Lower bounds from spin-reflection positivity for an acyclic C₁₂H₁₄ non-Kekulé diradical in the Pariser–Parr–Pople model

The molecule is C₁₂H₁₄, with the SMILES [CH2]C=C(C=C)C=CC([CH2])=CC=C. Its 12 carbons, numbered in that order, have one π orbital each, and the 11 bonds are 1–2–3–4–5, 6–7–8–9, 10–11–12, 3–6 and 8–10. The Hamiltonian is H = −t Σ hᵢⱼ + U Σ nᵢ↑nᵢ↓ + Σ Vᵢⱼ(nᵢ − 1)(nⱼ − 1), where hᵢⱼ = Σσ (c†ᵢσ cⱼσ + h.c.) hops along a bond. Here t = 2.4 eV and U = 8 eV. The geometry is idealized as flat, with bonds of 1.4 Å and 120° angles; 1–2–3–4, 6–3–4–5, 2–3–6–7, 3–6–7–8, 6–7–8–10, 7–8–10–11 and 8–10–11–12 are trans. The last sum has each pair of atoms once. At r Å apart, Vᵢⱼ is the screened form U/(2√(1 + 0.6117r²)) rounded to 0.01 eV, which at the shortest distances gives 2.70 eV at 1.40 Å, 1.87 eV at 2.42 Å and 1.66 eV at 2.80 Å.

E(M) is the lowest energy of this finite lattice model with 12 π electrons and Sᶻ = M, that is, with total spin at least M. We certify these energies and the spin gap.

Bounds are rounded outwards (lower ones down, upper ones up), unless marked ≈. Differences and percentages come from the printed numbers, and errors marked < are rounded up.

Atoms 1, 3, 5, 7, 9, 10 and 12 form one sublattice, against five in the other, and we start from half the difference, M = 1. Exchange particles and holes for the down spins, with a sign on one sublattice. A state becomes a 792×792 matrix W, indexed by the occupations a of seven up electrons and b of seven down holes. H acts as L(W) = TW + WT + D∘W, where T is the spinless hopping, ∘ multiplies entries, and D(a, b) = ½Σᵢⱼ Vᵢⱼ(aᵢ − bᵢ)(aⱼ − bⱼ) with Vᵢᵢ = 8 eV. Moving one electron from atom 1 to 2 costs D = 8 − 2.7 = 5.3 eV. The matrix V has no eigenvalue below 4.64 eV, so the cross term −a·Vb is minus a Gram matrix.

Replacing a Hermitian W by |W| can't raise that term and changes no other, so some lowest state has W₀ ⪰ 0 (Lieb). If W ≻ 0 and L(W) ⪰ eW, then E(1) tr(W₀W) = tr(W₀L(W)) ≥ e tr(W₀W). This matrix form of Barta's bound needs only 792×792 factorizations for 627,264 amplitudes. The Hückel levels are ±5.042, ±4.435, ±3.022, ±2.400, ±1.837 and 0 (twice) eV. W = 1 has L(W) = 2T, so the lowest seven give e ≈ 2×(−16.736) = −33.472 eV. The best determinant found gives −18.98785 eV and a converged Lanczos vector −20.95980 eV. Errors below are measured from the latter, as shares of the correlation energy between the two, 1.97195 eV.

The matrix exp(−βT) is a projected spin-density-wave state, and multiplying its entries by exp(−gD), a Jastrow factor, keeps it positive (β and g are in 1/eV). With tr W² = 1 and δ = 10⁻⁷ added to the diagonal, the largest e and the Rayleigh quotient bracket E(1) (a dash is below −100):

β | g = 0 | g = 0.02 | g = 0.05 | g = 0.07 | g = 0.1
0.2 | [−23.6, −16.5] | [−24.1, −15.8] | [−24.9, −14.7] | [−25.5, −13.8] | [−26.3, −12.4]
0.4 | [–, −19.0] | [−56, −19.2] | [−22.5, −19.2] | [−22.5, −18.8] | [−23.4, −17.9]
0.5 | [–, −18.9] | [−87, −19.5] | [−27.8, −19.8] | [−22.1, −19.7] | [−22.7, −19.1]
1 | [–, −18.2] | [–, −19.2] | [−55, −20.27] | [−38, −20.59] | [−29.6, −20.56]
2 | [–, −17.8] | [–, −18.8] | [−88, −20.01] | [−69, −20.42] | [−53, −20.54]
5 | [–, −17.7] | [–, −18.8] | [–, −19.9] | [–, −20.37] | [–, −20.50]

The best lower bound here, at β = 0.5 and g = 0.07, errs by 58%, and the best upper bound, at β = 1 and g = 0.07, by 19%. The latter state's own lower bound is worse than that of W = 1. Lanczos vectors grown from W = 1 needn't be positive, so δ is tuned for their lower bounds.

steps | least eigenvalue of W | δ | E(1) ≥ | error | E(1) ≤ | error
4 | −0.03 | 0.1 | −26.56 | 284% | −16.610 | 221%
8 | −0.01 | 0.1 | −23.44 | 126% | −20.163 | 40%
12 | −0.01 | 0.1 | −27.74 | 344% | −20.892 | 3.4%
16 | −0.005 | 0.3 | −28.71 | 393% | −20.9559 | 0.20%
24 | −4×10⁻⁵ | 3×10⁻⁴ | −24.77 | 193% | −20.95976 | 0.0020%
32 | −6×10⁻⁶ | 3×10⁻⁵ | −21.17 | 11% | −20.95980 | <0.0006%

After 95 Lanczos steps, W's eigenvalues begin 0.868, 0.206, 0.203, 0.187 and 0.166, and 26 of the 792 are below 10⁻⁷. With δ = 10⁻⁹ it proves −20.95982 ≤ E(1) ≤ −20.95980 eV, in 8.9 s. Other sectors go the same way.

M | size of W | free electrons | E(M) ≥ | E(M) ≤ | E(M) − E(M − 1)
0 | 924 | −33.472 | −20.9599 | −20.9598 | –
1 | 792 | −33.472 | −20.9599 | −20.9598 | [−0.0001, 0.0001]
2 | 495 | −29.798 | −18.5166 | −18.5165 | [2.4432, 2.4434]
3 | 220 | −24.998 | −15.6577 | −15.6576 | [2.8588, 2.8590]
4 | 66 | −18.954 | −11.8867 | −11.8866 | [3.7709, 3.7711]
5 | 12 | −10.084 | −6.1496 | −6.1495 | [5.7370, 5.7372]
6 | 1 | 0.000 | 0.0000 | 0.0000 | [6.1495, 6.1496]

So E(1) belongs to a triplet, no state lies more than 0.0001 eV below it, and the lowest state of higher spin is 2.4432 to 2.4434 eV above it, against 3.674 eV for free electrons.